⁵⁶Ca in the f7/2–p3/2–p1/2–f5/2 shell model with a Gaussian force

⁵⁶Ca is modelled as 16 neutrons outside an inert ⁴⁰Ca core, in the finite basis of the orbits 0f7/2, 1p3/2, 1p1/2 and 0f5/2 at ε = 0, 2.1, 4 and 6.5 MeV. They interact only through the force v exp(−r₁₂²/b²), for oscillator orbitals of length b, with v = −30 MeV in spin singlets and 0 MeV in triplets. Bound the ground-state energy E, the lowest of 565 levels.

Bounds are rounded outwards (lower ones down, upper ones up). Gaps come from the printed numbers, and each set of other percentages is rounded to sum to 100%, counting any unlisted rest.

Some diagonal elements of the interaction V, in MeV:
p3/2–p3/2, J = 0, 2: −1.84, −0.58
p3/2–p1/2, J = 1, 2: 0, −1.17
p3/2–f5/2, J = 1…4: 0, −0.20, −0.13, −0.82
p1/2–p1/2, J = 0: −0.92
p1/2–f5/2, J = 2, 3: −0.71, −0.10
f5/2–f5/2, J = 0, 2, 4: −1.48, −0.60, −0.25
Between J = 0 pairs in f7/2, p3/2, p1/2, f5/2, V ≈ [−1.98, −0.66, −0.47, −1.71; −0.66, −1.84, −1.30, −0.57; −0.47, −1.30, −0.92, −0.40; −1.71, −0.57, −0.40, −1.48].

Average over all determinants of (f7/2)⁸ (p3/2)⁴ (p1/2)² (f5/2)². Pair counts times means of the unrounded V are 28·(−0.4810) for f7/2–f7/2, 32·(−0.3686) for f7/2–p3/2, 16·(−0.3926) for f7/2–p1/2, 16·(−0.5572) for f7/2–f5/2, 6·(−0.7945) for p3/2–p3/2, 8·(−0.7309) for p3/2–p1/2, 8·(−0.3873) for p3/2–f5/2, 1·(−0.9219) for p1/2–p1/2, 4·(−0.3552) for p1/2–f5/2 and 1·(−0.4505) for f5/2–f5/2. With Σε = 29.4, this centroid gives E ≤ −27.56.

H is the sum over 120 pairs of V + (ε₁ + ε₂)/15, whose lowest eigenvalues are at least −3.895 (J = 0), −2.772 (J = 2), −1.995 (J = 4), −1.658 (J = 0), −1.583 (J = 6), −0.993 (J = 2), −0.796 (J = 2), −0.435 (J = 4) and −0.249 (J = 3). So E ≥ 120·(−3.895) ≥ −467.40. By Yang's bound one pair state holds at most 16·6/(2·20) = 12/5 pairs, so filling the multiplets gives E ≥ (12/5)·(−3.895) + 12·(−2.772) + (108/5)·(−1.995) + (12/5)·(−1.658) + (156/5)·(−1.583) + 12·(−0.993) + 12·(−0.796) + (108/5)·(−0.435) + (24/5)·(−0.249) ≥ −171.14.

Minimizing ⟨H⟩ over two-body density matrices that obey necessary conditions gives a lower bound. Coupled to good angular momentum, the matrix has 94 entries. D, Q and G require ⟨O†O⟩ ≥ 0 for O = aa, a†a† and a†a, and T1 and T2 require ⟨O†O + OO†⟩ ≥ 0 for a†a†a† and a†a†a, in blocks labelled by the rank of O. Where a row's optimum clearly violates a block not yet imposed, one is named.
conditions | blocks, largest size | E ≥ | gap | violated eigenvalue | time
D | 7, 8 | −467.292 | 27078% | G(1): −13 | 20 ms
DQ | 14, 8 | −40.027 | 671% | G(1): −0.96 | 30 ms
DG | 15, 13 | −29.908 | 45% | Q(0): −0.18 | 50 ms
DQG | 22, 13 | −29.247 | 4.3% | T2(7/2): −0.0040 | 60 ms
+T1 | 31, 28 | −29.247 | 4.3% | T2(7/2): −0.0040 | 0.2 s
+T2 | 41, 89 | −29.197 | 1.2% | – | 2 s
From above, Hartree–Fock (90 ms) gives −28.010, seniority 0 (9 states, 5 ms) gives −29.103 and diagonalization (565 states, 40 ms) gives −29.178. So −29.197 ≤ E ≤ −29.178 MeV, with the lower bound from the +T2 row, whose own certificate isn't printed. Gaps to that upper bound are shares of 1.618 MeV, the trial state's gain below the centroid.

In the trial state, the DQG certificate's squares make up its gap of 0.069 MeV (G 55%, Q 45%). Of its 8 G blocks, these matter most. Listed, from unrounded values, are the lowest eigenvalue at the DQ optimum, the MeV lost if the block is dropped, its squares' value in the trial state, and the main transitions in its leading square.
block | eigenvalue | loss | value | transitions
(1) | −0.96 | 0.90 | 0.01 | 69% f5/2→f7/2, 15% f7/2→f7/2, 6% p1/2→p3/2
(3) | −0.96 | 0.21 | 0.01 | 25% f7/2→f7/2, 23% f5/2→f7/2, 13% p1/2→f7/2
(2) | −0.48 | 0.063 | 0.005 | 62% f5/2→f7/2, 26% f5/2→p3/2, 8% f5/2→p1/2
(4) | −0.35 | 0.013 | 0.002 | 61% f5/2→f7/2, 37% f5/2→p3/2

The orbits' occupations (uncertified), and the number of pairs in the fullest J = 0 state, with I the total spin:
optimum | f7/2 | p3/2 | p1/2 | f5/2 | pairs | ⟨I²⟩
DQ | 7.48 | 3.67 | 1.73 | 3.12 | 6.28 | −69.6
DQG | 7.93 | 3.97 | 1.97 | 2.14 | 1.29 | 0.02
+T1 | 7.93 | 3.97 | 1.97 | 2.14 | 1.29 | 0.02
+T2 | 7.93 | 3.97 | 1.97 | 2.13 | 1.29 | 0.03
Hartree–Fock | 8.00 | 4.00 | 1.99 | 2.01 | 1.00 | 5.0
seniority 0 | 7.93 | 3.97 | 1.97 | 2.13 | 1.32 | 0
diagonalization | 7.93 | 3.97 | 1.97 | 2.13 | 1.30 | 0

The lowest level of each of these spins, with the same H, has these two lower bounds and upper bound:
I | DQG | +T2 | E ≤
0 | −29.25 | −29.19 | −29.17
2 | −28.98 | −28.84 | −28.13
4 | −28.12 | −27.86 | −27.74
6 | −26.22 | −25.60 | −23.52
8 | −23.22 | −22.37 | −22.25
10 | −18.33 | −16.90 | −16.88
Above the I = 0 level, I = 2 lies at 0.33 to 1.06, I = 4 lies at 1.31 to 1.45 and I = 6 lies at 3.57 to 5.67 MeV, and I = 8 and 10 lie above it too.